Levels of a sum of two powers, bounded by its classical partition function

In the continuum in three dimensions, H = −∇² + V(r) (ħ = 1, mass ½), with V(r) = r^(3/2) + 0.2r. Bound the lowest level E for ℓ = 0, 1, 2, 3, 5, 6 and 10, from integrals of the Boltzmann factor e^(−tV). Errors, in brackets, are relative to the kinetic energy.

Bounds are rounded outwards (lower ones down, upper ones up). Errors come from the printed numbers, unless stated otherwise.

Dividing out r^ℓ makes each of these levels a ground state in D = 3 + 2ℓ dimensions. There the classical partition function is Z = cJ/t^(D/2), with J = ∫r^(D−1) e^(−tV) dr and c = 2^(1−D)/Γ(D/2). Golden–Thompson gives e^(−tE) ≤ Z for every t (Symanzik's bound). One can instead bound the kinetic energy by the density's entropy (log-Sobolev), and then use Gibbs' variational principle. That raises the bound to E ≥ (D ln(e/2) − ln Z)/t, which is exact for an oscillator. For comparison, Hardy's inequality gives E ≥ min[V + 0.25(D − 2)²/r²]. From above, ψ = e^(−tV/2) has the energy ⟨V⟩ + 0.25t²⟨V′²⟩, where V′ = 0.2 + 1.5√r. Integrals are enclosed in interval arithmetic, and errors are measured from the middle of a validated node count's interval.

For ℓ = 0, D = 3, c = 1/(2√π) and 2.9599 < E < 2.9600, with a kinetic energy near 1.23.
- Hardy's inequality gives the minimum of V + 0.25/r², at r ≈ 0.70, so E ≥ 1.23 (141%).
- Symanzik, at t = 1.6: J ≈ 0.1856 and ln Z ≈ −3.655, so E ≥ 2.28 (55%).
- Log-Sobolev, at t = 1.2: J ≈ 0.34004, so tE is at least about 0.9206 + 2.6177, and E ≥ 2.948 (0.97%). Numerically, Gibbs' step causes 78% of the unrounded error.
- The trial state, at t = 1.2: ⟨V⟩ ≈ 1.7494 and ⟨V′²⟩ ≈ 3.47991, so E ≤ 3.003 (3.5%).

The log-Sobolev bound in the other sectors:
ℓ | c | t | J | ln Z | lower
1 | 1/(12√π) | 1.3 | 0.48915 | −4.4283 | 4.586 (0.62%)
2 | 1/(120√π) | 1.37 | 1.2527 | −6.2364 | 6.119 (0.47%)
3 | 1/(1680√π) | 1.4 | 5.2434 | −7.8561 | 7.584 (0.36%)
5 | 1/(665280√π) | 1.5 | 155.61 | −11.5685 | 10.371 (0.26%)
6 | 1/(17297280√π) | 1.52 | 1310.2 | −13.2008 | 11.712 (0.23%)
10 | 1/(28158588057600√π) | 1.62 | 2.12952×10⁷ | −20.21515 | 16.8350 (0.14%)

The other two lower bounds, the trial state's upper bound, and the true level with its uncertified kinetic energy:
ℓ | Hardy | Symanzik | trial state | E between | ⟨T⟩
1 | 3.07 (80%) | 3.54 (55%) | 4.639 (2.1%) | 4.5978 and 4.5979 | 1.92
2 | 4.70 (56%) | 4.73 (55%) | 6.170 (1.5%) | 6.1311 and 6.1312 | 2.57
3 | 6.23 (43%) | 5.86 (54%) | 7.633 (1.2%) | 7.5955 and 7.5956 | 3.19
5 | 9.10 (29%) | 8.01 (54%) | 10.419 (0.84%) | 10.3825 and 10.3826 | 4.36
6 | 10.47 (25%) | 9.04 (54%) | 11.759 (0.72%) | 11.7233 and 11.7234 | 4.93
10 | 15.68 (16%) | 13.00 (54%) | 16.879 (0.48%) | 16.84493 and 16.84494 | 7.10

Hardy beats Symanzik for ℓ = 3, 5, 6 and 10, but never beats log-Sobolev here.